The best shape of cluster for the Hubbard model on the stacked kagome lattice at n = 1

Spin-½ electrons move on an infinite three-dimensional lattice with sites A, B and C in each cell. Each cell's bonds, with the far end's cell offset in brackets, are of two types:
  α: A–B, A–C, B–C, B–A(1,0,0), C–A(0,1,0), B–C(1,−1,0), with t = 1
  β (between layers): A–A(0,0,1), B–B(0,0,1), C–C(0,0,1), with t = 0.25
Each site has six bonds.

  H = −Σ_bonds t T_ij + Σ_sites U d_i,

with T_ij = Σ_σ (c†_iσ c_jσ + h.c.), n_i = n_i↑ + n_i↓ and d_i = n_i↑ n_i↓. Here U = 10. There is n = 1 electron per site, and e is the ground-state energy per site.

Which of these clusters of six sites gives the highest lower bound on e? Sites are named by position, so B100 is site B of cell (1,0,0).
  (a) A000 B000 A001 A002 A003 A004
  (b) A010 B010 B011 B012 B013 C100
  (c) A010 B010 A011 A100 C100 A101
  (d) A011 B011 B012 C100 A101 C101
  (e) A002 B002 C002 A010 A011 A012
  (f) B010 A011 B011 C011 B012 C101
  (g) A010 B010 C010 B011 C101 A111
  (h) A010 B010 C010 B011 C100 A110
  (i) A000 B000 C000 A001 B001 C001

Bounds are rounded outwards (lower ones down, upper ones up). Gaps come from the printed numbers.

Averaging a ground state over the lattice's symmetries keeps its energy and gives equivalent terms equal means. All sites are equivalent. So if a cluster operator h has the same total coefficient, for each type of term, as one cell of H − μ Σ n_i, then 3e − 3μ = ⟨h⟩, which is at least the lowest level λ of h over all sectors of particle number and Sᶻ. Each bound has its own best μ, and a cluster's means refer to a mixture of the lowest states of h with the right density. A cell has six α bonds and three β bonds, so with the sites numbered as listed, equal weights are:
cluster | bonds | shape | weight of a bond (α, β) | of a site
(a) | α 12, β 13 34 45 56 | path | 6, 3/4 | 1/2
(b) | α 12 26, β 23 34 45 | tree | 3, 1 | 1/2
(c) | α 12 25 45, β 13 46 | path | 2, 3/2 | 1/2
(d) | α 12 26 56, β 23 46 | tree | 2, 3/2 | 1/2
(e) | α 12 13 23 36, β 45 56 | triangle, three dangling sites | 3/2, 3/2 | 1/2
(f) | α 23 24 34 36, β 13 35 | triangle, three dangling sites | 3/2, 3/2 | 1/2
(g) | α 12 13 23 45 46 56, β 24 | two triangles | 1, 3 | 1/2
(h) | α 12 13 23 25 26 56, β 24 | two triangles, one dangling site | 1, 3 | 1/2
(i) | α 12 13 23 45 46 56, β 14 25 36 | two triangles, three 4-rings | 1, 1 | 1/2

Upper bounds come from trial states. Uncorrelated sites, filled at random so as to minimize just the on-site terms, have energy 0. A Hartree–Fock state in a doubled cell (local spins up to 0.47, hardly any net spin) gives e ≤ −0.3064. Separate rods holding 16/27 of the bonds, in matrix-product states of bond dimension 120, give e ≤ −0.3387. A gap is the distance from a lower bound to −0.3387, relative to the energy 0.3387 gained over the uncorrelated sites.

Each bound is at its best μ. N lists the particle numbers in one optimal mixture, with uncertified probabilities.
cluster | equal weights | optimized weights | gap | N | seconds
(a) | −3.2760 | −2.2384 | 561% | 3 (0.066), 4 (0.015), 5 (0.145), 6 (0.598), 7 (0.014), 8 (0.120), 9 (0.039), others (0.003) | 2
(b) | −1.9830 | −1.2698 | 275% | 4 (0.042), 5 (0.113), 6 (0.685), 7 (0.110), 8 (0.040), 9 (0.006), others (0.004) | 1
(c) | −1.7479 | −1.2811 | 278% | 6 | 0.5
(d) | −1.7456 | −1.1783 | 248% | 6 | 0.5
(e) | −1.2488 | −0.8499 | 151% | 5 (0.03), 6 (0.94), 7 (0.03) | 0.7
(f) | −1.2210 | −0.6894 | 104% | 6 | 0.7
(g) | −0.8594 | −0.7885 | 133% | 6 | 0.3
(h) | −0.8569 | −0.5995 | 77% | 5 (0.02), 6 (0.96), 7 (0.02) | 0.5
(i) | −0.7443 | −0.7443 | 120% | 6 | 0.2

Cluster (h) is best after optimization, while with equal weights (i) is best. More bonds do not settle it: (i) has 9, against 7 in (h). Reweighting helps (a) most, by 1.0376.

The weights of (a), at μ = 5, round to
  h = −6 T_12 − 0.75 T_13 + 19.82 d_1 + 10.18 d_2 − 9.91 n_1 − 5.09 n_2.
With 0, 1, 2, … electrons the lowest levels are about 0.00, −13.99, −21.715, −21.715, −21.715, −21.715, −21.715, −21.715, −21.715, −21.715, −21.715, −13.99, 0.00. The proved minimum gives e ≥ [−21.7153 + 5 × 3]/3 ≥ −2.2385. A separate certificate, not shown, has less rounded coefficients, and its own minimum over all particle numbers gives −2.2384.

The weights of (f), at μ = 5.78, round to
  h = −3.89(T_23 + T_34)/2 − 1.29 T_24 − 0.82 T_36 − 0.75(T_13 + T_35)/2 + 0.02(d_1 + d_5)/2 + 12.46(d_2 + d_4)/2 + 17.26 d_3 + 0.26 d_6 − 0.01(n_1 + n_5)/2 − 7.91(n_2 + n_4)/2 − 9.3 n_3 − 0.12 n_6.
The levels are about 0.00, −10.76, −17.26, −19.15, −19.394, −19.404, −19.409, −19.408, −19.403, −19.29, −17.25, −13.69, −4.68. The proved minimum gives e ≥ [−19.4093 + 5.78 × 3]/3 ≥ −0.6898. A separate certificate with less rounded coefficients gives −0.6894.

For (h), at μ = 5.28, h is the sum over rows of the coefficient times the average of the operators.
operators | equal share | mean at equal shares (uncertified) | optimized coefficient, rounded
T_ij on α bonds, total −6:
  T_12, T_23, T_25, T_26 | 2/3 | 0.35 | −5.22
  T_13, T_56 | 1/3 | 1.23 | −0.78
d_i, total 30:
  d_1, d_3, d_5, d_6 | 2/3 | 0.06 | 10.16
  d_2 | 1/6 | 0.12 | 19.92
  d_4 | 1/6 | 0.07 | −0.08
n_i, total −15.84:
  n_1, n_3, n_5, n_6 | 2/3 | 0.97 | −5.69
  n_2 | 1/6 | 1.06 | −10.21
  n_4 | 1/6 | 1.04 | 0.06
The terms that leave no choice add −0.75 T_24.
The levels are about 0.00, −11.00, −14.32, −15.95, −17.24, −17.640, −17.640, −17.636, −17.18, −15.80, −14.43, −12.14, −1.68. The proved minimum gives e ≥ [−17.6405 + 5.28 × 3]/3 ≥ −0.6002. A separate certificate with less rounded coefficients gives −0.5995. Equal weights let ⟨T_13⟩ exceed ⟨T_12⟩ by 0.88, and the optimum brings both to about 0.57.

The gap 0.2608 of (h) splits among the terms of H by the difference of their uncertified means:
term | coefficient per site | mean in the bound | in the best trial state | part of the gap
T_ij on α bonds | −2 | 0.5665 | 0.3312 | 0.471
T_ij on β bonds | −0.25 | 0.4924 | 0.0000 | 0.123
d_i | 10 | 0.0657 | 0.0324 | −0.333

Two shapes can share H, each adding its own λ. Pairing (h) with (a), (b), (c), (d), (e), (f), (g) or (i) gains nothing at this precision.

Result: −0.5995 ≤ e ≤ −0.3387, a gap of 77%. The lower bound comes from the separate certificate for cluster (h). The best mean-field energy found, −0.3064, is too high by 0.0323 to 0.2931.

With U tripled, the optimized bounds become (a) −1.0072, (b) −0.4501, (c) −0.4765, (d) −0.4110, (e) −0.2960, (f) −0.2264, (g) −0.2866, (h) −0.1730 and (i) −0.2736, so the lead is unchanged.